Six-state clock model on the kagome lattice, with J₁, J₂ and J₃

The infinite kagome lattice consists of the integer points (x, y) with x and y not both even, with metric R² = x² + xy + y². Each site has an angle φ that is a multiple of 60°, and H = Σ 2J cos(φᵢ − φⱼ), counting each pair once, with couplings labelled by symmetry class.

class | R² | example | pairs per site
1 | 1 | (1,0) to (0,1) | 2
2 | 3 | (−1,0) to (0,1) | 2
3 | 4 | (0,1) to (2,1), a site at its midpoint | 2

Bound the ground-state energy per site, E₀, for (J₁, J₂, J₃) = (−4, 2, 1), (2, 1, 1), (2, −1, 1), (2, 1, −1) and (−10, 2, −3).

With spatial averages C = ⟨2cos(φᵢ − φⱼ)⟩, the energy per site is E = 2J₁C₁ + 2J₂C₂ + 2J₃C₃. An inequality that holds in every state of a small cluster can be averaged over all the cluster's symmetry images. That makes it a linear constraint on these moments in any configuration, periodic or not. Below, a, b, c, … are the values on a cluster's sites, in order, and brackets give the classes of their pairs. Each step adds a constraint that the last optimum violates, and minimizes E again. The steps were picked from a wider search, with the final certificate known.

For (−4, 2, 1), E = −8C₁ + 4C₂ + 2C₃. Term by term, E ≥ −28 at the moments (C₁, C₂, C₃) = (2, −2, −2).
On the triangle a (1,0), b (−1,1), c (0,1) [ac, bc in class 1; ab in 2], with [ab] for 2cos(a − b), 2[ab] − 3[ac] − 3[bc] ≥ −8 in all 6³ states, so L₁ = 4 − 3C₁ + C₂ ≥ 0. It was −4 at the last optimum; now linear programming gives E ≥ −52/3 at (2/3, −2, −2).
On the equilateral triangle a (1,−1), b (−1,0), c (0,1) [all pairs in class 2], [ab] + [ac] + [bc] ≥ −3 in all 6³ states, so L₂ = 1 + C₂ ≥ 0. It was −1; now E ≥ −16 at (1, −1, −2).
On (0,1), (1,1), (2,1) [ab, bc in 1; ac in 3], −[ab] + 2[ac] − [bc] ≥ −4 in all 6³ states, so L₃ = 2 − C₁ + C₃ ≥ 0. It was −1; now E ≥ −14 at (1, −1, −1).
On a (1,0), b (0,1), c (1,1), d (2,1) [ab, ac, bc, cd in 1; ad in 2; bd in 3], [ab] − 2[ac] + 2[ad] − [bc] + [bd] − 2[cd] ≥ −6 in all 6⁴ states, so L₄ = 6 − 4C₁ + 2C₂ + C₃ ≥ 0. It was −1; now E ≥ −12 at (4/3, 0, −2/3).
The certificate is E + 12 = 2L₄, in which no term is negative. From above, a search of periodic cells suggests φ = 300° at (2,−1), (0,1), (1,4); φ = 180° at (3,0), (3,3), (3,5); φ = 120° at (0,−1), (2,1), (3,4); φ = 0° at (1,0), (1,3), (1,5); φ = 240° at (3,−2), (3,−1), (3,1), (3,2), (2,3), (0,5); otherwise φ = 60°, with periods (4,0), (−4,8) (24-site cell). Per cell 2cos(φᵢ − φⱼ) sums to 40 over 48, −44 over 48 and −8 over 48 pairs, and the moments are (5/6, −11/12, −1/6), so −12 ≤ E₀ ≤ −32/3. The gap, 2·(2/3) = 4/3, comes from L₄ = 2/3. The search did not close it.
Relative to the ordering energy (a uniformly random configuration’s energy minus this one’s), 32/3, the gap went 163%, 63%, 50%, 31%, 13%, and dropping one constraint widens it to 31% (L₄). The simpler choice of φ = 300° at (1,0), (0,1); φ = 240° at (3,2), (2,3); φ = 180° at (1,3), (3,3); φ = 120° at (1,2), (0,3); φ = 60° at (3,0), (2,1); otherwise φ = 0°, with periods (4,0), (0,4) (12-site 2×2 cell) has moments (5/6, −5/6, −1/6), so the certificate's nonzero term is L₄ = 5/6, and it lies 2·(5/6) = 5/3 above the lower bound.

For (2, 1, 1), E = 4C₁ + 2C₂ + 2C₃. With L₁ to L₄, E ≥ −14 at (−2, −1, −2).
On (1,0), (0,1), (1,1) [all pairs in class 1], [ab] + [ac] + [bc] ≥ −3 in all 6³ states, so L₅ = 1 + C₁ ≥ 0. It was −1; now E ≥ −10 at (−1, −1, −2).
On (1,0), (0,1), (2,1) [ab in 1; ac in 2; bc in 3], [ab] + [ac] + 2[bc] ≥ −4 in all 6³ states, so L₆ = 4 + C₁ + C₂ + 2C₃ ≥ 0. It was −2; now E ≥ −8 at (−1, −1, −1).
On a (1,0), b (0,1), c (1,1), d (2,1), e (1,2), add these lines, whose means follow the arrows:
  2([ab] + [de]) + [ac] + [bc] + [cd] + [ce] → 8C₁
  2([ad] + [be]) → 4C₂
  2([ae] + [bd]) → 4C₃
Over 6⁵ states the least sum is −8, so L₇ = 2 + 2C₁ + C₂ + C₃ ≥ 0. It was −2; now E ≥ −4 at (−1, −1, 1).
The certificate is E + 4 = 2L₇. Take φ = 300° at (1,0), (3,0); φ = 120° at (1,2), (3,2); φ = 240° at (0,1), (1,1), (0,3), (3,3); otherwise φ = 60°, with periods (4,0), (0,4) (12-site 2×2 cell). Per cell 2cos(φᵢ − φⱼ) sums to 0 over 24, 0 over 24 and −48 over 24 pairs, and the moments are (0, 0, −2), so E₀ = −4.
Relative to the ordering energy, 4, the gap went 250%, 150%, 100%, 0, and dropping one constraint reopens it to 100% (L₇). The simpler choice of φ = 240° at (1,0); φ = 120° at (1,2); φ = 0° at (1,4); φ = 300° at (0,1), (0,3); φ = 180° at (0,−1), (1,3); otherwise φ = 60°, with periods (2,0), (−2,6) (9-site cell) has moments (−2/3, −1/2, 1/3), so the certificate's nonzero term is L₇ = 1/2, and it lies 2·(1/2) = 1 above the lower bound.

For (2, −1, 1), E = 4C₁ − 2C₂ + 2C₃. With L₁ to L₇, E ≥ −12 at (−1, 2, −2).
On the sites of L₃, [ab] + 2[ac] + [bc] ≥ −4 in all 6³ states, so L₈ = 2 + C₁ + C₃ ≥ 0. It was −1; now E ≥ −10 at (−1, 2, −1).
The certificate is E + 10 = 2L₅ + 2L₈ + 2(2 − C₂). Take φ = 240° where x − y ≡ 0 mod 3; φ = 120° for 1; otherwise φ = 0° (9-site √3×√3 cell). Per cell 2cos(φᵢ − φⱼ) sums to −18 over 18, 36 over 18 and −18 over 18 pairs, which matches the optimum, so E₀ = −10.
Relative to the ordering energy, 10, the gap went 20%, 0, and dropping one constraint reopens it to 20% (L₅) or 20% (L₈). For general couplings the multipliers are 2J₁ − 2J₃ on L₅, 2J₃ on L₈ and −2J₂ on (2 − C₂). Varying J₂ alone, the proof holds for J₂ ≤ 0.

For (2, 1, −1), E = 4C₁ + 2C₂ − 2C₃. With L₁ to L₈, E ≥ −10 at (−1, −1, 2).
The certificate is E + 10 = 2L₂ + 4L₅ + 2(2 − C₃). Take φ = 240° at (1,0); φ = 120° at (1,1); otherwise φ = 0°, with periods (2,0), (0,2) (3-site cell). Per cell 2cos(φᵢ − φⱼ) sums to −6 over 6, −6 over 6 and 12 over 6 pairs, which matches the optimum, so E₀ = −10.
Relative to the ordering energy, 10, dropping one constraint reopens the gap to 20% (L₂) or 20% (L₅). For general couplings the multipliers are 2J₂ on L₂, 2J₁ on L₅ and −2J₃ on (2 − C₃). Varying J₃ alone, the proof holds for J₃ ≤ 0.

For (−10, 2, −3), E = −20C₁ + 4C₂ − 6C₃. With L₁ to L₈, E ≥ −44 at (2, 2, 2).
The certificate is E + 44 = 4L₁ + 8(2 − C₁) + 6(2 − C₃). Take φ = 0° everywhere. Per cell 2cos(φᵢ − φⱼ) sums to 12 over 6, 12 over 6 and 12 over 6 pairs, which matches the optimum, so E₀ = −44.
Relative to the ordering energy, 44, dropping one constraint reopens the gap to 18% (L₁). As C₂ = 2 + L₁ − 3(2 − C₁), and C₂ ≤ 2 always, any configuration within ε of E₀ has 2 − (3/8)ε ≤ C₂ ≤ 2.

The searches whose results were kept took 0.3 s.